Anticommutators of three-fermion operators for the Hubbard model on a tree of eight sites

The number of electrons is free. H is the hopping below for each spin, plus U(n↑ − ½)(n↓ − ½) on each site. Enclose the lowest eigenvalue E₀ for
  (a) the hopping (−2c₁†c₂ − 3c₂†c₃ − c₃†c₄ − 3c₃†c₅ − 3c₄†c₆ − 2c₅†c₇ − 2c₆†c₈ + h.c.), with U = 32
  (b) the hopping (−c₁†c₂ − 3c₂†c₃ − 2c₃†c₄ − 3c₃†c₅ − c₄†c₆ − c₅†c₇ − 3c₆†c₈ + h.c.), with U = 8, 8, 24, 8, 8, 24, 8, 8 site by site
  (c) the hopping (−c₁†c₂ − 3c₂†c₃ − 2c₃†c₄ − 3c₃†c₅ − 2c₄†c₆ − c₅†c₇ − 3c₆†c₈ + h.c.), with U = 8
  (d) the hopping (−c₁†c₂ − 2c₂†c₃ − c₃†c₄ − 2c₃†c₅ − c₄†c₆ − c₅†c₇ − 2c₆†c₈ + h.c.), with U = 8

Bounds are rounded outwards (lower ones down, upper ones up). Percentages come from the rounded numbers as printed.

(a) For the annihilator χ of one site and spin, let ζ = 2n − 1 for the opposite spin there. Let η be (U/8)ζχ plus each neighbour's annihilator times a share of that bond's hopping. Then η†η + ηη† is the number r², the sum of the squared coefficients. With A = rχ + η and B = rχ − η, A†A + BB† = 2r(r + K), where K is the site's shares of the bonds plus half its interaction. So K ≥ −r. Take
  at c₁, η = 4ζc₁ − c₂, r² = 16 + 1 = 17
  at c₂, η = 4ζc₂ − c₁ − (3/2)c₃, r² = 16 + 1 + 9/4 = 77/4
  at c₃, η = 4ζc₃ − (3/2)c₂ − (1/2)c₄ − (3/2)c₅, r² = 16 + 9/4 + 1/4 + 9/4 = 83/4
  at c₄, η = 4ζc₄ − (1/2)c₃ − (3/2)c₆, r² = 16 + 1/4 + 9/4 = 37/2
  at c₅, η = 4ζc₅ − (3/2)c₃ − c₇, r² = 16 + 9/4 + 1 = 77/4
  at c₆, η = 4ζc₆ − (3/2)c₄ − c₈, r² = 16 + 9/4 + 1 = 77/4
  at c₇, η = 4ζc₇ − c₅, r² = 16 + 1 = 17
  at c₈, η = 4ζc₈ − c₆, r² = 16 + 1 = 17
Each bond's two shares add up to its hopping, so H is the sum of the K over sites and spins, and E₀ ≥ −2(√17 + √77/2 + √83/2 + √74/2 + √77/2 + √77/2 + √17 + √17) = −6√17 − √74 − 3√77 − √83 ≥ −68.7763.

For an upper bound, use a product of dimers, between which hopping has mean 0. A dimer with hopping t and repulsions U and U′ has the ground-state energy −√(4t² + (U + U′)²/16), and a lone electron has −U/4. Take the dimers 1–2, 3–5 and 4–6, and one electron on each remaining site. Then E₀ ≤ −√(16 + 256) − √(36 + 256) − √(36 + 256) − 8 − 8 = −16 − 4√17 − 4√73 ≤ −66.6684.

Hence −68.7763 ≤ E₀ ≤ −66.6684, a gap of 79% of the trial energy's depth below the level of separate atoms (at −64).

(b) Take
  at c₁, η = ζc₁ − (1/2)c₂, r² = 1 + 1/4 = 5/4
  at c₂, η = ζc₂ − (1/2)c₁ − (1/2)c₃, r² = 1 + 1/4 + 1/4 = 3/2
  at c₃, η = 3ζc₃ − (5/2)c₂ − (3/2)c₄ − (5/2)c₅, r² = 9 + 25/4 + 9/4 + 25/4 = 95/4
  at c₄, η = ζc₄ − (1/2)c₃, r² = 1 + 1/4 = 5/4
  at c₅, η = ζc₅ − (1/2)c₃ − (1/2)c₇, r² = 1 + 1/4 + 1/4 = 3/2
  at c₆, η = 3ζc₆ − c₄ − (5/2)c₈, r² = 9 + 1 + 25/4 = 65/4
  at c₇, η = ζc₇ − (1/2)c₅, r² = 1 + 1/4 = 5/4
  at c₈, η = ζc₈ − (1/2)c₆, r² = 1 + 1/4 = 5/4
So E₀ ≥ −2(√5/2 + √6/2 + √95/2 + √5/2 + √6/2 + √65/2 + √5/2 + √5/2) = −4√5 − 2√6 − √65 − √95 ≥ −31.6524.

Take the dimers 1–2, 3–5 and 6–8, and one electron on each remaining site. Then E₀ ≤ −√(4 + 16) − √(36 + 64) − √(36 + 64) − 2 − 2 = −24 − 2√5 ≤ −28.4721.

Hence −31.6524 ≤ E₀ ≤ −28.4721, a gap of 71% of the trial energy's depth below the level of separate atoms (at −24).

(c) Take
  at c₁, η = ζc₁ − (1/2)c₂, r² = 1 + 1/4 = 5/4
  at c₂, η = ζc₂ − (1/2)c₁ − c₃, r² = 1 + 1/4 + 1 = 9/4
  at c₃, η = ζc₃ − 2c₂ − (3/2)c₄ − 2c₅, r² = 1 + 4 + 9/4 + 4 = 45/4
  at c₄, η = ζc₄ − (1/2)c₃ − (1/2)c₆, r² = 1 + 1/4 + 1/4 = 3/2
  at c₅, η = ζc₅ − c₃ − (1/2)c₇, r² = 1 + 1 + 1/4 = 9/4
  at c₆, η = ζc₆ − (3/2)c₄ − 2c₈, r² = 1 + 9/4 + 4 = 29/4
  at c₇, η = ζc₇ − (1/2)c₅, r² = 1 + 1/4 = 5/4
  at c₈, η = ζc₈ − c₆, r² = 1 + 1 = 2
So E₀ ≥ −2(√5/2 + 3/2 + 3√5/2 + √6/2 + 3/2 + √29/2 + √5/2 + √2) = −6 − 2√2 − 5√5 − √6 − √29 ≥ −27.8435.

Take the dimers 1–2, 3–5 and 6–8, and one electron on each remaining site. Then E₀ ≤ −√(4 + 16) − √(36 + 16) − √(36 + 16) − 2 − 2 = −4 − 2√5 − 4√13 ≤ −22.8943.

Hence −27.8435 ≤ E₀ ≤ −22.8943, a gap of 72% of the trial energy's depth below the level of separate atoms (at −16).

(d) Take
  at c₁, η = ζc₁ − (1/2)c₂, r² = 1 + 1/4 = 5/4
  at c₂, η = ζc₂ − (1/2)c₁ − c₃, r² = 1 + 1/4 + 1 = 9/4
  at c₃, η = ζc₃ − c₂ − (1/2)c₄ − c₅, r² = 1 + 1 + 1/4 + 1 = 13/4
  at c₄, η = ζc₄ − (1/2)c₃ − (1/2)c₆, r² = 1 + 1/4 + 1/4 = 3/2
  at c₅, η = ζc₅ − c₃ − (1/2)c₇, r² = 1 + 1 + 1/4 = 9/4
  at c₆, η = ζc₆ − (1/2)c₄ − c₈, r² = 1 + 1/4 + 1 = 9/4
  at c₇, η = ζc₇ − (1/2)c₅, r² = 1 + 1/4 = 5/4
  at c₈, η = ζc₈ − c₆, r² = 1 + 1 = 2
So E₀ ≥ −2(√5/2 + 3/2 + √13/2 + √6/2 + 3/2 + 3/2 + √5/2 + √2) = −9 − 2√2 − 2√5 − √6 − √13 ≥ −22.3557.

Take the dimers 1–2, 3–5 and 6–8, and one electron on each remaining site. Then E₀ ≤ −√(4 + 16) − √(16 + 16) − √(16 + 16) − 2 − 2 = −4 − 8√2 − 2√5 ≤ −19.7858.

Hence −22.3557 ≤ E₀ ≤ −19.7858, a gap of 68% of the trial energy's depth below the level of separate atoms (at −16).